The ground-state spin of Fe₁₀ as a pentagonal antiprism

All 10 sites are Fe³⁺ (s = 5/2). H = Σ J Sᵢ·Sⱼ over 20 bonds (model values, cm⁻¹):
J = 20 on 1–6, 1–7, 2–7, 2–8, 3–8, 3–9, 4–9, 4–10, 5–6, 5–10
J = 10 on 1–2, 1–5, 2–3, 3–4, 4–5, 6–7, 6–10, 7–8, 8–9, 9–10
Without diagonalizing, which total spin from 0 to 25 has the least energy E(S)? M is the total Sᶻ.

Bounds are rounded outwards (lower ones down, upper ones up). Differences and the percentage come from the printed bounds.

Lieb–Mattis fails on the loop 1–2–7–1, with its 3 antiferromagnetic bonds. A best collinear state turns 2, 3, 4, 6 down and frustrates 1–5, 1–7, 2–3, 3–4, 5–10, 7–8, 8–9, 9–10, for an energy −1875 + 2×625 = −625 and |M| = 5. Others tie with it at |M| = 0. A matrix-product state certifies E(0) ≤ −1062.3. Any sector with a lower bound above that is out.

Split H − 75M into solvable pieces and their symmetry images, whose minima add up to a lower bound. S(A) sums the spins on the sites A. M′ is a piece's own M:
  5 S(1,2,7)² − 25M′ is least at spin 3/2: 5×3.75 − 25×(3/2) = −18.75 [10 images]
Bonds in several pieces get their full J: 2×10 = 20 on 1–6 (and bonds equivalent by symmetry). The pieces' fields total 3×25 = 75 on every site. Subtract the squares' s(s+1) terms, 1312.5. The sum is −10×18.75 − 1312.5 = −1500, so at M = S, E(S) ≥ −1500 + 75S. That reaches −1062.3 at S ≈ 5.84, and excludes S ≥ 6.

A moment bound minimizes ⟨H⟩ requiring only ⟨O†O⟩ ≥ 0 for spin polynomials O of a given degree (at degree 3, scalars and vectors on connected sites), and that S² acts as S(S+1) in the moments used. Optimality adds two facts about a sector's lowest state: ⟨[H, Sᵢ·Sⱼ×Sₖ]⟩ = 0, and ⟨[O, [H, O]]⟩ ≥ 0 for O = Σ c Sᵢ·Sⱼ. Certified bounds on E(S) (costs are for S = 0), with a dash where one wasn't run:
S | multiplets | degree 1 (5 moments, <0.1 s) ≥ | degree 2 (76, <0.1 s) ≥ | + optimality (76, 0.1 s) ≥ | + degree 3 (517, 1 s) ≥ | trial ≤
0 | 70,146 | −1248.7 | −1087.9 | −1084.9 | −1070.6 | −1062.3
1 | 204,050 | −1239.9 | −1079.2 | −1076.3 | −1062.5 | −1053.0
2 | 319,725 | −1222.2 | −1061.7 | – | – | –
3 | 407,925 | −1195.6 | −1035.4 | – | – | –
4 | 463,155 | −1160.2 | −1000.1 | – | – | –
5 | 484,155 | −1115.9 | −955.7 | – | – | –
The spins not listed are already excluded.

Degree 1 removes none; degree 2 removes S = 2 to 5; optimality removes none; degree 3 removes none. E(0) is enclosed to 8.3 cm⁻¹ (0.78% of 1062.3). The bounds don't decide between S = 0 and 1. The trial energy for S = 1 is 9.3 cm⁻¹ above that for 0, and E(1) is enclosed to 9.5.

Uncertified, symmetrized ⟨Sᵢ·Sⱼ⟩ at S = 0 in the last relaxation (trial state in brackets), for one bond of each symmetry class: −2.37 (−4.15) on 1–2, −4.17 (−3.24) on 1–6.